Bounds on ground-state correlations in the Kondo lattice model on the comb at n = 7/8

Spin-½ electrons move on an infinite one-dimensional lattice with sites A and B in each cell. Each site i also has a localized spin ½, labelled i′. Each cell's bonds, with the far end's cell offset in brackets, are of two types:
  α (backbone): A–A(1)
  β (teeth): A–B
Coordination numbers are 3 for A, and 1 for B.

  H = −Σ_bonds t T_ij + Σ_sites J_K S_i·S_i′,

with T_ij = Σ_σ (c†_iσ c_jσ + h.c.), n_i = n_i↑ + n_i↓ and S_i the spin at i. Here t = 1 and J_K = −2. There are n = 7/8 electrons per site, or 7/4 per cell, and e is the ground-state energy per site. What can be proved about ⟨S(A0)·S(A0′)⟩ and ⟨n(A0)⟩ and about other local means, in any ground state averaged over the translations and point symmetries of H? Sites are named by position, so B1 is site B of cell 1.

Bounds and proved ranges are rounded outwards (lower ends down, upper ends up), and a tiny safety margin can shift even round values. Percentages and ratios come from the printed numbers.

Averaging also over spin rotations changes none of the means bounded here. The state's expectation values (moments) have the given density, and obey four more kinds of constraint. Minimizing and maximizing a mean over all symmetric moments that do so is a semidefinite program, whose dual certifies the range.

Positivity: ⟨O†O⟩ ≥ 0 for every O on one bond, and for all linear combinations of the following. Operators are taken from windows: those of radius 0 and 1, counted in bonds, around the sites A0 B0 A1 B1 hold 4 and 6 sites. The largest supplies c_i; {b_i, S_i′ c_i}. That of radius 0 supplies S_i; {n_i, n_i², S_i S_i′}; c_i c_i; c†_i c_j; c_i c_j; ñ_i c_j; S_i c_j; c†_i c_j c_j; S_i S_j; c†_i c_j c_k. Here a pair i, j is a bond; a triple i, j, k is any three connected sites; ñ_i = n_i − 1; b_iσ = (2n_i,−σ − 1)c_iσ. Adjoints and all spin components are included, and an index may be primed. These involve 590 moments and give e ≥ −1.3756.

Energy: a ground state lies below every trial state. Uncorrelated sites, filled at random so as to minimize just the on-site terms, have energy −0.4375. A Fermi sea among frozen local spins in a quadrupled cell (a net spin of 0.19 per site, densities that differ by up to 0.43 on equivalent sites) gives e ≤ −1.2858. Matrix-product states of bond dimension 16, 40 and 100 give e ≤ −1.3045, −1.3198 and −1.3225. So the moments' energy is held below −1.3225.

Stationarity: ⟨[H, O]⟩ = 0 for every number-conserving O. A search among O of low degree gave 27 independent equations with no new moments, raising the bound to −1.3746. An example follows. We write S_ij = ½ c†_i σ c_j + h.c. (σ being the Pauli matrices).
O = Σ_σ c†_iσ c_jσ − h.c., with i = B0, j = A0, gives after merging equivalent terms
  −2⟨n(A0)⟩ + 2⟨n(B0)⟩ + 2⟨T(B0,A1)⟩ + 2⟨S(A0′)·S(A0,B0)⟩ − 2⟨S(B0′)·S(A0,B0)⟩ = 0.
From the best trial state's unrounded means these terms are about −1.8591, 1.6409, 0.3242, 0.0134 and −0.1196, with sum −0.0002. Without stationarity, the moments found at the lowest and highest ⟨S(A0)·S(A0′)⟩ make it 0.06 and −0.09.

Stability: the state is a ground state of H − μN for some chemical potential μ, so ⟨O†[H − μN, O]⟩ ≥ 0. This is imposed for linear combinations of one-site operators from the window of radius 0. Since μ is unknown, they have to conserve N. For Hermitian O it is the sum rule ⟨[O, [H, O]]⟩ ≥ 0, and with d_i = n_i↑ n_i↓ and X_ij = Σ_σ (c†_iσ c_jσ + h.c.) n_i,−σ:
  O = n(A0) gives ⟨T(A0,B0)⟩ + 2⟨T(A0,A1)⟩ ≥ 0;
  O = d(A0) gives ⟨X(A0,B0)⟩ + 2⟨X(A0,A1)⟩ ≥ 0;
  O = Sᶻ(A0) gives (4/3)⟨S(A0)·S(A0′)⟩ + 0.25⟨T(A0,B0)⟩ + 0.5⟨T(A0,A1)⟩ ≥ 0.

The table has the proved ranges as constraints are added, and then as some are weakened again.
constraints | ⟨S(A0)·S(A0′)⟩ | ⟨n(A0)⟩ | seconds
single bonds and energy | −0.344 to 0.229 | 0.421 to 1.457 | 0.2
positivity and energy | 0.023 to 0.166 | 0.724 to 1.151 | 2
+ stationarity | 0.039 to 0.138 | 0.834 to 1.019 | 2
+ stability | 0.060 to 0.138 | 0.834 to 1.019 | 2
all four, with the mean-field ceiling −1.2858 | 0.054 to 0.147 | 0.796 to 1.049 | 2
no energy ceiling | −0.001 to 0.245 | 0.306 to 1.404 | 2
no energy ceiling and no stability | −0.644 to 0.246 | 0.178 to 1.534 | 1
For ⟨S(A0)·S(A0′)⟩, stationarity narrows the range by 31%, and stability then narrows it by 21%. With no ceiling it is 3.2 times as wide, and there stability cuts 72% of the range. For ⟨n(A0)⟩, stationarity narrows the range by 57%. With no ceiling it is 5.9 times as wide, and there stability cuts 19% of the range.

With all constraints, the proved ranges are these, beside uncertified values.
mean | bonds apart | proved range | best trial state | mean field
⟨n(A0)⟩ | 0 | 0.834 to 1.019 | 0.930 | 0.930
⟨n(B0)⟩ | 0 | 0.731 to 0.916 | 0.820 | 0.820
⟨d(B0)⟩ | 0 | 0.049 to 0.181 | 0.108 | 0.105
⟨d(A0)⟩ | 0 | 0.141 to 0.252 | 0.191 | 0.194
⟨T(A0,A1)⟩ | 1 | 0.631 to 1.068 | 0.809 | 0.844
⟨T(A0,B0)⟩ | 1 | 1.041 to 1.530 | 1.355 | 1.314
⟨T(A0,B1)⟩ | 2 | −0.027 to 0.365 | 0.162 | 0.145
⟨S(A0)·S(A0′)⟩ | 0 | 0.060 to 0.138 | 0.101 | 0.076
⟨S(B0)·S(B0′)⟩ | 0 | 0.097 to 0.191 | 0.140 | 0.131
⟨S(A0)·S(B0)⟩ | 1 | −0.278 to −0.101 | −0.208 | −0.188
⟨S(A0′)·S(B0′)⟩ | 1 | −0.689 to 0.234 | −0.371 | −0.125
⟨S(A0′)·S(A1′)⟩ | 1 | −0.724 to 0.250 | −0.244 | −0.250
⟨S(A0)·S(A1)⟩ | 1 | −0.206 to 0.022 | −0.074 | −0.089
⟨S(A0′)·S(B1′)⟩ | 2 | −0.704 to 0.250 | 0.077 | 0.125
⟨n(A0) n(B0)⟩ | 1 | 0.450 to 0.676 | 0.538 | 0.545
⟨n(A0) n(A1)⟩ | 1 | 0.498 to 1.024 | 0.781 | 0.772

The sign of the spin correlation is antiferromagnetic for ⟨S(A0)·S(B0)⟩, and ferromagnetic for ⟨S(A0)·S(A0′)⟩ and ⟨S(B0)·S(B0′)⟩, and left open for ⟨S(A0′)·S(B0′)⟩, ⟨S(A0′)·S(A1′)⟩, ⟨S(A0)·S(A1)⟩ and ⟨S(A0′)·S(B1′)⟩. The ranges exclude none of the mean-field values. The energy itself is known to 5.9% of the 0.8850 gained over the uncorrelated sites: −1.3746 ≤ e ≤ −1.3225.